An electron and a repulsive charge in a hard sphere with a square-planar field and a trigonal field

In atomic units and without spin, H = ½p² + 1/r + 0.01(x⁴ − 6x²y² + y⁴) + 0.07(x³ − 3xy²) in the continuum ball r < 3, with ψ = 0 at its wall. Enclose E, the lowest level with even parity in y and even parity in z. Levels are counted within that sector.

Bounds are rounded outwards (lower ones and floors down, upper ones up). Gaps come from the printed numbers.

Split off U = 0.01(x⁴ − 6x²y² + y⁴) + 0.07(x³ − 3xy²), which is at least −0.81 − 1.89 = −2.7 in the ball. The rest separates, and local energies bound its first levels:
level | orbital (m) | at least | with U = −2.7
1 | 1s | 1.279 | −1.421
2 | 2p (1) | 1.720 | −0.980
3 | 3d (0) | 2.382 | −0.318
4 | 3d (2) | 2.382 | −0.318
5 | 2s | 3.173 | 0.473
6 | 4f (1) | 3.214 | 0.514
7 | 4f (3) | 3.214 | 0.514
8 | 3p (1) | 4.083 | 1.383
9 | 5g (0) | 4.197 | 1.497
10 | 5g (2) | 4.197 | 1.497
11 | 5g (4) | 4.197 | 1.497
12 | 4d (0) | 5.267 | 2.567

Try f = (3 − r)Y(0, 0), where Y(ℓ, m) are normalized spherical harmonics with Condon–Shortley signs, taken real and going as cos mφ.
  (x⁴ − 6x²y² + y⁴)Y(0, 0) = r⁴[(8√35/105)Y(4, 4)], and ⟨r⁴⟩ = 135/14.
  (x³ − 3xy²)Y(0, 0) = r³[−(2√70/35)Y(3, 3)], and ⟨r³⟩ = 135/28.
With ⟨½p²⟩ = 5/9 and ⟨1/r⟩ = 5/6, E ≤ 5/9 + 5/6 ≤ 1.389, and the variance is 0.7177. Temple's bound E ≥ ⟨H⟩ − variance/(ρ − ⟨H⟩) needs a floor ρ under level 2 but above ⟨H⟩, and −0.980 is too low.

To raise it, replace U by sU − 2.7(1 − s), so that every level rises with s. A floor ρ for one level then stays valid at larger s. There, each negative root of (H − ρ)v = μ(H − ρ)²v in a basis gives a floor ρ + 1/μ for one of the levels below (Lehmann). With 308 polynomials, and each s chosen beforehand from their Ritz values:
s | floor used | new floors, from level 1 | seconds, given the matrices
0.35 | 2.567 for level 12 | −0.480, −0.047, 0.618, 0.654, 1.356, 1.453, 1.524, 2.294, 2.430, 2.457, 2.479 | 0.03
0.6 | 2.294 for level 8 | 0.186, 0.606, 1.274, 1.348, 1.978, 2.118, 2.255 | 0.03
0.8 | 1.978 for level 5 | 0.716, 1.122, 1.793, 1.903 | 0.04
1 | 1.793 for level 3 | 1.242, 1.632 | 0.03
With ρ = 1.632 as the floor for level 2, the single function f gives E ≥ 1.3889 − 0.7177/0.2431 ≥ −1.6. Three orthogonal functions, each normalized, do better:
function | row of H | row of H² | coefficient
(3 − r)Y(0, 0) | 1.3889, −0.4410, −0.2224 | 2.6467, −3.3572, −1.0535 | 10
(3 − r)(r − 3/2)Y(0, 0) | −0.4410, 3.5000, −0.2943 | −3.3572, 18.7854, −2.1335 | 2
r³(3 − r)Y(3, 3) | −0.2224, −0.2943, 3.5139 | −1.0535, −2.1335, 17.3293 | 1
That mixture has ⟨H⟩ ≈ 133.1387/105 ≈ 1.2680, ⟨H²⟩ ≈ 193.2489/105 ≈ 1.8405 and variance 0.233, so 0.62 ≤ E ≤ 1.27.

Lehmann's lower bound is Temple's for the best mixture. Here it and Ritz's upper bound use polynomials in r, x, y and z that vanish at the wall, and Δ ≈ 0.390 is the distance to level 2.
degree | functions | Lehmann from 1.632 | Ritz | gap/Δ | seconds, given the matrices
1 | 1 | −1.6 | 1.4 | 7.7 | 0.005
2 | 3 | 0.45 | 1.31 | 2.2 | 0.003
3 | 7 | 1.04 | 1.29 | 0.64 | 0.006
4 | 13 | 1.173 | 1.249 | 0.19 | 0.007
5 | 22 | 1.230 | 1.244 | 0.036 | 0.003
7 | 50 | 1.24137 | 1.24227 | 0.0023 | 0.005
9 | 95 | 1.242020 | 1.242054 | 8.7e-5 | 0.008
11 | 161 | 1.2420409 | 1.2420501 | 2.4e-5 | 0.02
14 | 308 | 1.24204953 | 1.24204967 | 3.6e-7 | 0.06
The first floor, −0.980, is below E itself.

The best function has ⟨x⁴ − 6x²y² + y⁴⟩ ≈ −0.650 (f has 0) and ⟨x³ − 3xy²⟩ ≈ −1.07 (f has 0), and its largest weights are 0.9774 on Y(0, 0), 0.0186 on Y(3, 3), 0.0017 on Y(1, 1), 0.0010 on Y(4, 4) and 0.0010 on Y(2, 0) (uncertified).

Scaling the applied fields:
factor | steps in s | level 2's floor before | after | lower | upper
0.1 | 1 | 1.450 | 1.719 | 1.27939 | 1.27940
0.3 | 2 | 0.910 | 1.711 | 1.27657 | 1.27658
0.7 | 3 | −0.170 | 1.675 | 1.26197 | 1.26198
1 | 4 | −0.980 | 1.632 | 1.24204 | 1.24205
At factor 1.3 no bound was found.